Weighted cluster bounds for the ionic t–V model on a chain with triangles, four-rings and four sites per cell at n = 1/2

Spinless fermions move on an infinite one-dimensional lattice with sites A, B, C and D in each cell. Each cell's bonds, with the far end's cell offset in brackets, are of five types:
  α: A–B, A–D
  β: B–C, C–D
  γ: B–D
  δ: C–C(1)
  ζ: D–B(1)
Coordination numbers are 2 for A, and 4 for B, C and D.

  H = Σ_bonds [−t T_ij + V q_i q_j] + Σ_sites ε q_i,

with T_ij = c†_i c_j + h.c. and q_i = n_i − ½. Here t = 1 and V = 2; ε = −0.5 on A; ε = 0.5 on B, C and D. There are n = 1/2 fermions per site, or 2 per cell, and e is the ground-state energy per site. How well do clusters of 2 to 14 sites bound e from below?

Bounds are rounded outwards (lower ones down, upper ones up), and levels are rounded down unless marked “about”; a tiny safety margin can shift even round values. Unless stated otherwise, gaps and percentages come from the printed numbers.

Single bonds. Sharing each site's terms equally among its bonds writes H − μ Σ q_i, with μ = −1, as a sum of two-site operators h.
  α, 2 per cell (1 = A, 2 = B): h = −T_12 + 2 q_1 q_2 + 0.25 q_1 + 0.375 q_2. With N = 0 to 2 fermions the lowest levels are 0.1875, −0.5 − 0.0625√257 ≥ −1.5020 and 0.8125.
  β, 2 per cell (1 = B, 2 = C): h = −T_12 + 2 q_1 q_2 + 0.375(q_1 + q_2). The levels are 0.125, −1.5 and 0.875.
  γ, 1 per cell (1 = B, 2 = D): the same h as β.
  δ, 1 per cell (1 = C, 2 = C): the same h as β.
  ζ, 1 per cell (1 = D, 2 = B): the same h as β.
A cell has ⟨Σ q_i⟩ = 0, so e ≥ [2 × (−1.502) + 2 × (−1.5) − 1.5 − 1.5 − 1.5]/4 = −2.6260.

Upper bounds come from trial states. Uncorrelated sites, filled at random so as to minimize just the on-site terms, have energy −5/36. A Hartree–Fock state in a doubled cell (densities that differ by up to 0.77 on equivalent sites) gives e ≤ −1.0040. Matrix-product states of bond dimension 16 and 40 give e ≤ −1.0129 and −1.0133. A gap is the distance from a lower bound to −1.0133, relative to the energy −5/36 + 1.0133 ≈ 0.8744 gained over the uncorrelated sites.

Anderson's clusters. Averaging a ground state over the lattice's symmetries keeps its energy and gives equivalent terms equal means. The equivalent sites are B ~ D. So if a cluster operator h has the same total coefficient, for each type of term, as one cell of H − μ Σ q_i, then 4e = ⟨h⟩, which is at least the lowest level λ of h over all sectors of particle number. Each bound has its own best μ, and a cluster's means refer to a mixture of the lowest states of h with the right density. Several clusters (I, II, …) may share h, and then their λ add. In equal sharing, each of them counts once for every symmetric copy that it has per cell. The table gives the lower bound on e when each total is shared equally, and when the shares are optimized. Sites are named by position, so B1 is site B of cell 1.
row | sites | shape | bonds | largest sector | equal weights | optimized | gap | seconds
(a) | A0 B0 D0; C0 D0 B1; C0 D0 C1 | triangle; path; path | 2α 1γ; 1β 1ζ; 1β 1δ | 3 | −1.6036 | −1.5202 | 58% | 0.1
(b) | A0 B0 C0 D0; C0 D0 B1 C1 | two triangles; 4-ring | 2α 2β 1γ; 2β 1δ 1ζ | 6 | −1.5041 | −1.3067 | 34% | <0.1
(c) | A0 B0 C0 D0 B1; A0 B0 C0 D0 C1 | two triangles, one dangling site; two triangles, one dangling site | 2α 2β 1γ 1ζ; 2α 2β 1γ 1δ | 10 | −1.4296 | −1.2254 | 24% | 0.2
(d) | A0 B0 C0 D0 B1 C1 | two triangles, 4-ring | 2α 3β 1γ 1δ 1ζ | 20 | −1.2887 | −1.1653 | 17% | 0.1
(e) | A0 B0 C0 D0 B1 C1 D1 | three triangles, 4-ring | 2α 4β 2γ 1δ 1ζ | 35 | −1.3075 | −1.1597 | 17% | 0.2
(f) | C0 D0 A1 B1 C1 D1 B2 | two triangles, 4-ring, one dangling site | 2α 3β 1γ 1δ 2ζ | 35 | −1.2146 | −1.1546 | 16% | 0.2
(g) | A0 B0 C0 D0 A1 B1 C1 D1 | four triangles, 4-ring | 4α 4β 2γ 1δ 1ζ | 70 | −1.2525 | −1.1330 | 14% | 0.1
(h) | A0 B0 C0 D0 A1 B1 C1 D1 B2 | four triangles, 4-ring, one dangling site | 4α 4β 2γ 1δ 2ζ | 126 | −1.1825 | −1.1274 | 13% | 0.4
(i) | A0 B0 C0 D0 A1 B1 C1 D1 B2 C2 | four triangles, two 4-rings | 4α 5β 2γ 2δ 2ζ | 252 | −1.1270 | −1.0567 | 5.0% | 0.7
(j) | A0 B0 C0 D0 A1 B1 C1 D1 A2 B2 C2 D2 | six triangles, two 4-rings | 6α 6β 3γ 2δ 2ζ | 924 | −1.1270 | −1.0471 | 3.9% | 1
(k) | A0 B0 C0 D0 A1 B1 C1 D1 A2 B2 C2 D2 B3 C3 | six triangles, three 4-rings | 6α 7β 3γ 3δ 3ζ | 3432 | −1.1087 | −1.0373 | 2.7% | 13
With equal weights (e) and (g) each lose to some smaller cluster. Optimized, (i) with 10 sites beats every equal-weight row. At equal size, optimized (f) beats (e) despite having fewer bonds.

Number the sites as listed, from 1. Row (a) has bonds α 12 13, γ 23 in I, β 12, ζ 23 in II and β 12, δ 13 in III. Its optimized weights, at μ = 0.5, round to
  h on I = −2(T_12 + T_13)/2 − T_23 + 4(q_1 q_2 + q_1 q_3)/2 + 2 q_2 q_3 − q_1 − 2(q_2 + q_3)/2.
  h on II = −0.89 T_12 − T_23 + 2.04 q_1 q_2 + 2 q_2 q_3 + 1.15 q_2 + 0.52 q_3 + 0.07 q_1.
  h on III = −1.11 T_12 − T_13 + 1.96 q_1 q_2 + 2 q_1 q_3 + 0.33 q_2 + 0.16 q_1 − 0.23 q_3.
With 0, 1, 2, … fermions the lowest levels are about 3.00, −2.000, −2.000, 0.00 on I; 0.14, −1.999, −1.998, 1.88 on II; 0.86, −2.082, −2.082, 1.12 on III. The proved minima give e ≥ [−2.0001 − 1.9990 − 2.0823]/4 ≥ −1.5204. A separate certificate, not shown, has less rounded coefficients, and its own minima over all particle numbers give −1.5202.

Row (b) has bonds α 12 14, β 23 34, γ 24 in I and β 12 34, δ 14, ζ 23 in II. Its optimized weights, at μ = 0.51, round to
  h on I = −2(T_12 + T_14)/2 − T_24 + 4(q_1 q_2 + q_1 q_4)/2 + 0.66(q_2 q_3 + q_3 q_4)/2 + 2 q_2 q_4 − 1.01 q_1 − 1.68(q_2 + q_4)/2 + 0.11 q_3.
  h on II = −2(T_12 + T_34)/2 − T_14 − T_23 + 3.34(q_1 q_2 + q_3 q_4)/2 + 2 q_1 q_4 + 2 q_2 q_3 + 1.66(q_2 + q_3)/2 − 0.12(q_1 + q_4)/2.
The levels are about 2.95, −2.052, −2.060, −1.95, 0.37 on I; 1.06, −2.48, −3.167, −1.71, 2.60 on II. The proved minima give e ≥ [−2.0603 − 3.1674]/4 ≥ −1.3070. A separate certificate with less rounded coefficients gives −1.3067.

Row (d) has bonds α 12 14, β 23 34 56, γ 24, δ 36, ζ 45. Its optimized weights, at μ = 0.68, round to
  h = −0.83 T_12 − 1.17 T_14 + 0.02 T_23 − 1.13 T_34 − 0.89 T_56 − T_24 − T_36 − T_45 + 0.67 q_1 q_2 + 3.33 q_1 q_4 + 1.35 q_2 q_3 + 3.04 q_3 q_4 − 0.39 q_5 q_6 + 2 q_2 q_4 + 2 q_3 q_6 + 2 q_4 q_5 − 1.18 q_1 − 0.41 q_2 − 0.44 q_4 + 0.49 q_5 − 0.05 q_3 − 0.13 q_6.
The levels are about 4.36, −2.54, −4.663, −4.662, −4.659, −3.28, 2.64. The proved minimum gives e ≥ −4.6632/4 = −1.1658. A separate certificate with less rounded coefficients gives −1.1653.

Row (h) has bonds α 12 14 56 58, β 23 34 67 78, γ 24 68, δ 37, ζ 46 89. In its certificate, at μ = 0.73, h is the sum over rows of the coefficient times the average of the operators.
operators | equal share | mean at equal shares (uncertified) | optimized coefficient, rounded
T_ij on α bonds, total −2:
  T_12 | 1/4 | 0.73 | −0.33
  T_14 | 1/4 | 0.41 | −0.56
  T_56 | 1/4 | 0.61 | −0.66
  T_58 | 1/4 | 0.34 | −0.45
T_ij on β bonds, total −2:
  T_23 | 1/4 | 0.23 | −0.16
  T_34 | 1/4 | 0.12 | −0.8
  T_67 | 1/4 | 0.10 | −0.83
  T_78 | 1/4 | 0.21 | −0.21
T_ij on γ bonds, total −1:
  T_24 | 1/2 | 0.33 | −0.47
  T_68 | 1/2 | 0.21 | −0.53
T_ij on ζ bonds, total −1:
  T_46 | 1/2 | 0.53 | −0.85
  T_89 | 1/2 | 0.83 | −0.15
q_i q_j on α bonds, total 4:
  q_1 q_2 | 1/4 | −0.17 | 0.35
  q_1 q_4 | 1/4 | −0.07 | 1.1
  q_5 q_6 | 1/4 | −0.13 | 1.55
  q_5 q_8 | 1/4 | −0.07 | 1
q_i q_j on β bonds, total 4:
  q_2 q_3 | 1/4 | −0.05 | 0.84
  q_3 q_4 | 1/4 | −0.06 | 1.01
  q_6 q_7 | 1/4 | −0.05 | 1.09
  q_7 q_8 | 1/4 | −0.04 | 1.06
q_i q_j on γ bonds, total 2:
  q_2 q_4 | 1/2 | −0.004 | 0.76
  q_6 q_8 | 1/2 | −0.01 | 1.24
q_i q_j on ζ bonds, total 2:
  q_4 q_6 | 1/2 | −0.12 | 1.86
  q_8 q_9 | 1/2 | −0.20 | 0.14
q_i on A, total −1.23:
  q_1 | 1/2 | 0.11 | −0.58
  q_5 | 1/2 | 0.13 | −0.65
q_i on B and D, total −0.46:
  q_2 | 1/5 | −0.24 | −0.17
  q_4 | 1/5 | −0.05 | −0.03
  q_6 | 1/5 | −0.04 | −0.06
  q_8 | 1/5 | −0.07 | −0.21
  q_9 | 1/5 | 0.12 | 0.01
q_i on C, total −0.23:
  q_3 | 1/2 | 0.03 | −0.12
  q_7 | 1/2 | −0.05 | −0.11
The terms that leave no choice add −T_37 + 2 q_3 q_7.
The levels are about 4.46, 0.04, −2.48, −4.26, −4.509, −4.510, −4.36, −3.65, −1.59, 2.54. The proved minimum gives e ≥ −4.5101/4 ≥ −1.1276. A separate certificate with less rounded coefficients gives −1.1274. Equal weights let ⟨T_12⟩ exceed ⟨T_58⟩ by 0.39, and the optimum brings both to about 0.56.

Reweighting (h) gains 0.0551, or 33% of its gap at equal weights. By the unrounded bounds of separate runs, reweighting only T_ij gives 64% of that gain, only q_i q_j gives 44% and only q_i gives 41%. Reweighting all but T_ij gives 63%, all but q_i q_j gives 87% and all but q_i gives 90%.

The gap 0.1141 of (h) splits among the terms of H by the difference of their uncertified means:
term | coefficient per site | mean in the bound | in the best trial state | part of the gap
T_ij on α bonds | −0.5 | 0.563 | 0.511 | 0.026
T_ij on β bonds | −0.5 | 0.168 | 0.257 | −0.045
T_ij on γ bonds | −0.25 | 0.109 | 0.073 | 0.009
T_ij on δ bonds | −0.25 | 0.833 | 0.350 | 0.121
T_ij on ζ bonds | −0.25 | 0.584 | 0.493 | 0.023
q_i q_j on α bonds | 1 | −0.129 | −0.149 | −0.020
q_i q_j on β bonds | 1 | −0.070 | −0.121 | −0.051
q_i q_j on γ bonds | 0.5 | 0.024 | 0.062 | 0.019
q_i q_j on δ bonds | 0.5 | −0.220 | −0.161 | 0.030
q_i q_j on ζ bonds | 0.5 | −0.141 | −0.145 | −0.002
q_i on A | −0.125 | 0.048 | 0.035 | 0.002
q_i on B and D | 0.25 | −0.020 | −0.009 | 0.003
q_i on C | 0.125 | −0.009 | −0.016 | −0.001

Result: −1.0373 ≤ e ≤ −1.0133, a gap of 2.7%. The lower bound comes from row (k), by a separate certificate that is not shown. The best mean-field energy found, −1.0040, is too high by 0.0093 to 0.0333.